How low can the lattice energy of rigid-ion Ca₂NCl be, over all crystal structures?

Ions are modelled as classical hard spheres with central point charges: Ca²⁺ of radius 1 Å, N³⁻ of radius 1.45 Å and Cl⁻ of radius 1.8 Å. Two ions that don't overlap have the energy Z_i Z_j/r, with r in Å, so the unit is e²/(4πε₀ Å), about 14.4 eV. The radii only define a model, which needn't reproduce a real compound. Bound E₀, the infimum of the Ewald energy per formula unit over all periodic arrangements with the composition Ca₂NCl, at any density and with any cell.

Bounds are rounded outwards (lower ones down, upper ones up), and the separate crystals' energies up. Gaps come from the printed bounds, as does the final percentage saved, which is rounded up.

Onsager spreads each charge over its ion's surface. By Newton's theorem no pair energy changes, and the total with the self-energies Z²/(2R) is a nonnegative field energy. So E₀ ≥ −(8/1 + 9/1.45 + 1/1.8)/2 ≈ −(8 + 6.2069 + 0.5556)/2 ≥ −7.39. Shells of like sign may overlap, since that only lowers their repulsion. So the cations' shells can grow by δ if the anions' shrink by δ. The best δ solves 8/(1 + δ)² = 9/(1.45 − δ)² + 1/(1.8 − δ)², and δ = 0.17 gives E₀ ≥ −(8/1.17 + 9/1.28 + 1/1.63)/2 ≈ −(6.8376 + 7.0313 + 0.6135)/2 ≥ −7.25.

The contact distances are Ca–Ca 2, Ca–N 2.45, Ca–Cl 2.8, N–N 2.9, N–Cl 3.25, Cl–Cl 3.6, and the radius ratios are 0.69 and 0.56. Each structure type (or its antitype) below has its free parameters tuned within a range and is shrunk until ions touch. Only the nearest shells are listed.
type | N around Ca | Cl around Ca | touching, to 0.5% | volume (Å³) | E, at most
α-NaFeO₂ (c/a = 4.75) | 3 at 2.45, 3 at 4.47 | 3 at 2.81, 1 at 4.12 | Ca–N, Ca–Cl | 71.6 | −6.080
chalcopyrite (c/a = 2.1) | 2 at 2.45, 2 at 4.86 | 2 at 2.81, 2 at 4.67 | Ca–N, Ca–Cl | 110 | −5.673
γ-LiFeO₂ (c/a = 1.88) | 1 at 2.45, 2 at 2.80 | 3 at 2.80–2.81, 4 at 4.65 | Ca–N, Ca–Cl | 82.3 | −5.664
The first is R-3m (hexagonal axes) with a = 3.737 and c/a = 4.753, N at (0, 0, 0), Cl at (0, 0, 1/2), Ca at (0, 0, 0.268). Separate crystals, (1/2) Ca₃N₂ (corundum type, −10.215 each) + (1/2) CaCl₂ (rutile type, −1.714 each), give −5.964.
The α-NaFeO₂ type lies 1.17 above the better smearing bound. No shells overlap in it, so all of that is field energy.

More generally, replace each pair energy by a smooth h_ij(r) that is no larger beyond contact. If the matrix of Fourier transforms ĥ_ij(k) is positive semidefinite, the sum of h over all pairs and self-pairs is a sum of squares over k, so E₀ ≥ −[2h_CaCa(0) + h_NN(0) + h_ClCl(0)]/2. A semidefinite program takes h_ij as a Gaussian-smoothed pair energy plus a polynomial in r² times a Gaussian, and interval arithmetic verifies it. Its dual is the relaxed optimum, a set of neighbour shells (uncertified, and counted only above 0.02 neighbours) that no crystal need have. Gaps are relative to the best lattice energy found.
method | N touching Ca | Cl touching Ca | h_CaCa(0), h_NN(0), h_ClCl(0) | lower bound | gap | seconds (per Gaussian width)
ionic radii | – | – | 4.000, 6.207, 0.556 | −7.39 | 22% | –
shifted radii | – | – | 3.419, 7.031, 0.613 | −7.25 | 19% | –
degree 3 | 5.49 | 1.52 | 3.041, 6.456, 0.590 | −6.564 | 8.0% | 1.4
degree 7 | 5.08 | 1.42 | 3.03310, 6.31880, 0.55704 | −6.472 | 6.4% | 1.7
degree 15 | 5.02 | 1.38 | 3.034, 6.303, 0.553 | −6.462 | 6.3% | 3.0
degree 23 | 5.02 | 1.38 | 3.034, 6.302, 0.553 | −6.462 | 6.3% | 5.9
So −6.462 ≤ E₀ ≤ −6.080.

nearest shells | relaxed optimum | α-NaFeO₂ type
Ca around Ca | 9.81 at 3.06, 15.7 at 4.59 | 3 at 3.17, 6 at 3.74
N around Ca | 5.02 at 2.45, 14.5 at 4.71 | 3 at 2.45, 3 at 4.47
Cl around Ca | 1.38 at 2.80, 3.81 at 5.14 | 3 at 2.81, 1 at 4.12
N around N | 9.95 at 3.31, 10.7 at 4.76 | 6 at 3.74, 6 at 6.30
Cl around N | 2.88 at 3.72, 2.64 at 5.19 | 6 at 3.66, 6 at 5.23
Cl around Cl | 5.42 at 7.01, 2.27 at 7.64 | 6 at 3.74, 6 at 6.30
Without the hard cores between like charges, the gap grows by less than a hundredth of itself.

So forming Ca₂NCl from the separate crystals above can save at most 8.4% of their lattice energy.